Gap of a valence-bond solid of spins 3/2 and 1

An infinite chain repeats the sites A, B, C, D, E, of spins 3/2, 1, 3/2, 3/2, 3/2. H = Σhᵢ has P(5/2) on AB, 2P(5/2) on BC, 3P(2) + 3P(3) on CD, P(3) on DE and P(2) + P(3) on EA, where P(J) projects two neighbours on total spin J. Bound the bulk gap Δ.

All bounds are rounded outwards (lower ones down, upper ones up). The percentage width comes from the printed bounds, as does the percentage after “at least”, which is rounded down.

The ground state Ω has n = 1, 1, 2, 1, 2 spin-½ singlets on AB, BC, CD, DE, EA, which caps J at 3/2, 3/2, 1, 2, 1, and is unique by the AKLT argument. With x = Sᵢ·Sᵢ₊₁:
AB: J = 1/2, 3/2, 5/2 has x = −5/2, −1, 3/2, so h = (2x + 5)(x + 1)/20
BC: J = 1/2, 3/2, 5/2 has x = −5/2, −1, 3/2, so h = (2x + 5)(x + 1)/10
CD: J = 0, 1, 2, 3 has x = −15/4, −11/4, −3/4, 9/4, so h = −(4x + 15)(4x + 11)(x − 3)/120
DE: J = 0, 1, 2, 3 has x = −15/4, −11/4, −3/4, 9/4, so h = (4x + 15)(4x + 11)(4x + 3)/5760
EA: J = 0, 1, 2, 3 has x = −15/4, −11/4, −3/4, 9/4, so h = −(4x + 15)(4x + 11)(x − 3)/360

Upper bounds. The single mode ΣuᵢSᵢᶻΩ is orthogonal to Ω. Sᵢᶻ raises a bond's total spin J by at most 1, so the bond costs K|uᵢ − uᵢ₊₁|², with K the product of the top J's probability, the mean squared matrix element and the first penalty. Correlations are ⟨SᵢᶻSⱼᶻ⟩ = (Sᵢ+1)(Sⱼ+1)/3 times −n/(n+2) for each bond between.
bond | J: probability | squared element | K | −n/(n+2)
AB | 1/2: 4/9, 3/2: 5/9 | 3/2 → 5/2: 3/10 | 1/6 | −1/3
BC | 1/2: 4/9, 3/2: 5/9 | 3/2 → 5/2: 3/10 | 1/3 | −1/3
CD | 0: 3/8, 1: 5/8 | 1 → 2: 2/3 | 5/4 | −1/2
DE | 0: 1/6, 1: 5/12, 2: 5/12 | 2 → 3: 7/20 | 7/48 | −1/3
EA | 0: 3/8, 1: 5/8 | 1 → 2: 2/3 | 5/12 | −1/2
For uᵢ = (−1)ⁱ a cell has energy 37/4 and squared norm 5887/321, so Δ ≤ 0.505. Multiplying uᵢ by 1, 5, −3, 4, 4 on A, B, C, D, E changes these to 85/3 and 27640/321, so Δ ≤ 0.330. Optimizing a plane wave that alters Ω's matrix-product tensors on 1, 2, 3, 4 sites (16, 60, 202, 646 parameters, 2 s) gives Δ ≤ 0.329, 0.3034, 0.3013, 0.3010 at a phase per cell of π. On 3 sites, waves with Sᶻ = 0, 1, 2 give 0.3013, 0.3013, 0.774.

On three sites the penalized spins of the two bonds overlap by 6j symbols. The lowest sectors of h₁ + h₂ with several states in which both bonds can be penalized:
sites | total spin | bond spins | overlaps | least nonzero level
ABC | 1 | 5/2 × 5/2 | [[1/10]] | 50E² − 150E + 99 = 0, E = (15 − 3√3)/10
ABC | 2 | 5/2 × 5/2 | [[3/10]] | 50E² − 150E + 91 = 0, E = (15 − √43)/10
ABC | 3 | 5/2 × 5/2 | [[3/5]] | 25E² − 75E + 32 = 0, E = (15 − √97)/10
BCD | 1 | 5/2 × 2 | [[√5/10]] | 10E² − 50E + 57 = 0, E = (25 − √55)/10
BCD | 2 | 5/2 × 2,3 | [[√35/10,√2/10]] | (E − 3)(50E² − 250E + 189) = 0, E = (25 − √247)/10
BCD | 3 | 5/2 × 2,3 | [[2√5/5,√5/5]] | 3
CDE | 3/2 | 2,3 × 3 | [[√35/20], [1/20]] | (E − 3)(100E² − 400E + 273) = 0, E = (20 − √127)/10
CDE | 5/2 | 2,3 × 3 | [[√10/5], [1/5]] | (E − 3)(25E² − 100E + 42) = 0, E = (10 − √58)/5
CDE | 7/2 | 2,3 × 3 | [[√3/2], [1/2]] | 3
DEA | 3/2 | 3 × 2,3 | [[√35/20,1/20]] | 7/10
DEA | 5/2 | 3 × 2,3 | [[√10/5,1/5]] | (E − 1)(25E² − 50E + 14) = 0, E = (5 − √11)/5
DEA | 7/2 | 3 × 2,3 | [[√3/2,1/2]] | 1
EAB | 1 | 2 × 5/2 | [[√5/10]] | 20E² − 40E + 19 = 0, E = (10 − √5)/10
EAB | 2 | 2,3 × 5/2 | [[√35/10], [√2/10]] | (E − 1)(100E² − 200E + 63) = 0, E = (10 − √37)/10
EAB | 3 | 2,3 × 5/2 | [[2√5/5], [√5/5]] | 1
Over all sectors, listed or not, the nonzero levels are at least 0.5151 on ABC; 0.9283 on BCD; 0.4768 on CDE; 0.3366 on DEA; 0.3917 on EAB. As H² ≥ Σ(hᵢ + hᵢ₊₁)² − Σhᵢ², and h² is at most its largest weight times h, H² ≥ γH holds with γ, set by CD, equal to 0.9283 + 0.4768 − 3, which is not positive.

Lower bounds. Let εₘ be the least nonzero level of m consecutive terms with open ends. Terms more than 1 apart commute, so their products are ≥ 0, and ‖h‖ ≤ 3. Squaring the block and adding its translates, as Knabe did, then gives Δ ≥ (mεₘ − 3)/(m − 1), which no length below makes positive. More flexibly, a semidefinite program makes Σᵢⱼhᵢhⱼ/(m − |i − j|) − γΣhᵢ/m + Y⊗1 − 1⊗Y ≥ 0 on the block, where Y acts on the excited states of m − 1 terms, within each total spin. Over all translates Y cancels and only distant products are missing, so H² ≥ γH and Δ ≥ γ.
m | largest matrix | εₘ ≥ | its total spin and sites | unknowns in Y | γ | seconds
2 | 4 | 0.3366 | 5/2, DEA | 7 | fails (≈ −0.35) | 0.06
3 | 11 | 0.3215 | 5/2, DEAB | 70 | 0.212 | 0.2
4 | 30 | 0.3097 | 3, DEABC | 687 | 0.288 | 0.8
5 | 100 | 0.3144 | 3/2, DEABCD | 6995 | 0.2988 | 64
6 | 336 | 0.3122 | 3, DEABCDE | – | not run | 2

What mattered at m = 4. Each version of that inequality is limited by a worst block state (uncertified), whose products at distance 0, 1, … add up to about the best γ, in units of its energy. With Y = 0 it has 7, 42, 34, 17% of its energy on successive terms, whereas Y forces equal shares, on average over where the block starts.
version | % of its energy in the leading parts of h | products by distance | γ
Y = 0 | DE(3): 42, EA(2): 33, AB(5/2): 17, CD(2): 7, the rest: 1 | 1.1411, −1.1464, 0.1002, 0.0009 | 0.0958
no products beyond distance 1 | DE(3): 29, EA(2): 26, AB(5/2): 24, BC(5/2): 11, the rest: 10 | 1.2937, −1.2314 | 0.0623
full | EA(2): 34, DE(3): 31, AB(5/2): 23, BC(5/2): 6, the rest: 6 | 1.167, −0.966, 0.084, 0.004 | 0.288

So 0.2988 ≤ Δ ≤ 0.3010, a width of 0.73% of the upper bound. The bound from the best explicit u above is too high by at least 9.6%.